Rabi model with a Stark term: fifth level of a sector

A doublet (σz = ±1, σ₊ = σ₋† = |↑⟩⟨↓|) couples to an untruncated oscillator a. In units of a's quantum,
H = a†a + 0.25σz − 0.5σz a†a + 0.2(a + a†)(σ₊ + σ₋).
Enclose the fifth-lowest eigenvalue E among the states that H connects to |0,↓⟩ (no quanta).

Bounds are rounded outwards (lower ones down, upper ones up). Gaps come from the printed numbers.

aσ₊ annihilates |0,↓⟩, and a†σ₊ and a†σ₋ alternately generate |0,↓⟩, |1,↑⟩, |2,↓⟩, |3,↑⟩, |4,↓⟩, …. In this chain d(n) = ⟨n|H|n⟩ and β(n) = ⟨n−1|H|n⟩², counting sites from 0.
|2j,↓⟩: d(2j) = 2j − 0.25 + 0.5(2j) = 3j − 0.25, β(2j) = 0.04(2j).
|2j+1,↑⟩: d(2j+1) = (2j+1) + 0.25 − 0.5(2j+1) = j + 0.75, β(2j+1) = 0.04(2j+1).
Thus d = −0.25, 0.75, 2.75, 1.75, 5.75, 2.75, 8.75, 3.75, … and β = 0, 0.04, 0.08, 0.12, 0.16, 0.2, 0.24, 0.28, ….

For any weight q > 0, a link can lower the energy by at most qψ(n)² + (β/q)ψ(n−1)², by a completed square. So H ≥ diag R, with R(n) = d(n) − q(n) − β(n+1)/q(n+1) and q(0) = 0. For the tail, q(2j) = 0.8(2j) and q(2j+1) = 0.1(2j+1) give
R(2j) = 3j − 0.25 − 0.8(2j) − 0.4 = 1.4j − 0.65,
R(2j+1) = j + 0.75 − 0.1(2j+1) − 0.05 = 0.8j + 0.6.
Beyond site 7, R(n) ≥ R(9) = 3.8 ≥ x = 2.888, so there the pivots of H − x, eliminated inwards by p(n) = d(n) − x − β(n+1)/p(n+1), are at least q(n). From q(8) = 6.4, rounding down:
p(7): 0.862 − 0.32/6.4 → 0.812
p(6): 5.862 − 0.28/0.812 → 5.517
p(5): −0.138 − 0.24/5.517 → −0.182
p(4): 2.862 + 0.2/0.182 → 3.96
p(3): −1.138 − 0.16/3.96 → −1.179
p(2): −0.138 + 0.12/1.179 → −0.037
p(1): −2.138 + 0.08/0.037 → 0.024
p(0): −3.138 − 0.04/0.024 → −4.805
With four negative pivots, Sylvester's law of inertia allows at most four levels below x, so E ≥ 2.888.

Cutting the chain after site 7 can only raise each level (Ritz). At x = 2.89, rounding up:
p(7): 0.86 → 0.86
p(6): 5.86 − 0.28/0.86 → 5.535
p(5): −0.14 − 0.24/5.535 → −0.183
p(4): 2.86 + 0.2/0.183 → 3.953
p(3): −1.14 − 0.16/3.953 → −1.18
p(2): −0.14 + 0.12/1.18 → −0.038
p(1): −2.14 + 0.08/0.038 → −0.034
p(0): −3.14 + 0.04/0.034 → −1.963
Five are negative, so E < 2.89.

Likewise, with more digits and enough sites to converge, for levels 1 to 6:
level | uncoupled | lower | upper
1 | −0.25 | −0.2896 | −0.2894
2 | 0.75 | 0.7475 | 0.7476
3 | 1.75 | 1.6122 | 1.6123
4 | 2.75 | 2.6463 | 2.6464
5 | 2.75 | 2.8893 | 2.8894
6 | 3.75 | 3.6562 | 3.6563
Levels 4 and 5 stay at least 0.242 apart.

Levels 4 to 6 have the mean spacing D ≈ 0.505. Each row is a separate certificate, whose pivots keep more digits than the worked ones.
last site kept | lower (pivots) | upper (chain cut there) | gap/D | time
4 | 2.20 (tail) | 5.79 | 7.1 | 3 ms
5 | 2.88930 | 2.88959 | 5.7e-4 | 3 ms
6 | 2.889329 | 2.889345 | 3.2e-5 | 3 ms
7 | 2.88933173 | 2.88933249 | 1.5e-6 | 4 ms
8 | 2.889331926 | 2.889331953 | 5.3e-8 | 4 ms
(tail): set by the least R further out.

The uncertified eigenvector's largest weights are 90.1% on |2,↓⟩ and 7.8% on |3,↑⟩, with ⟨a†a⟩ ≈ 2.08 and ⟨σz⟩ ≈ −0.803.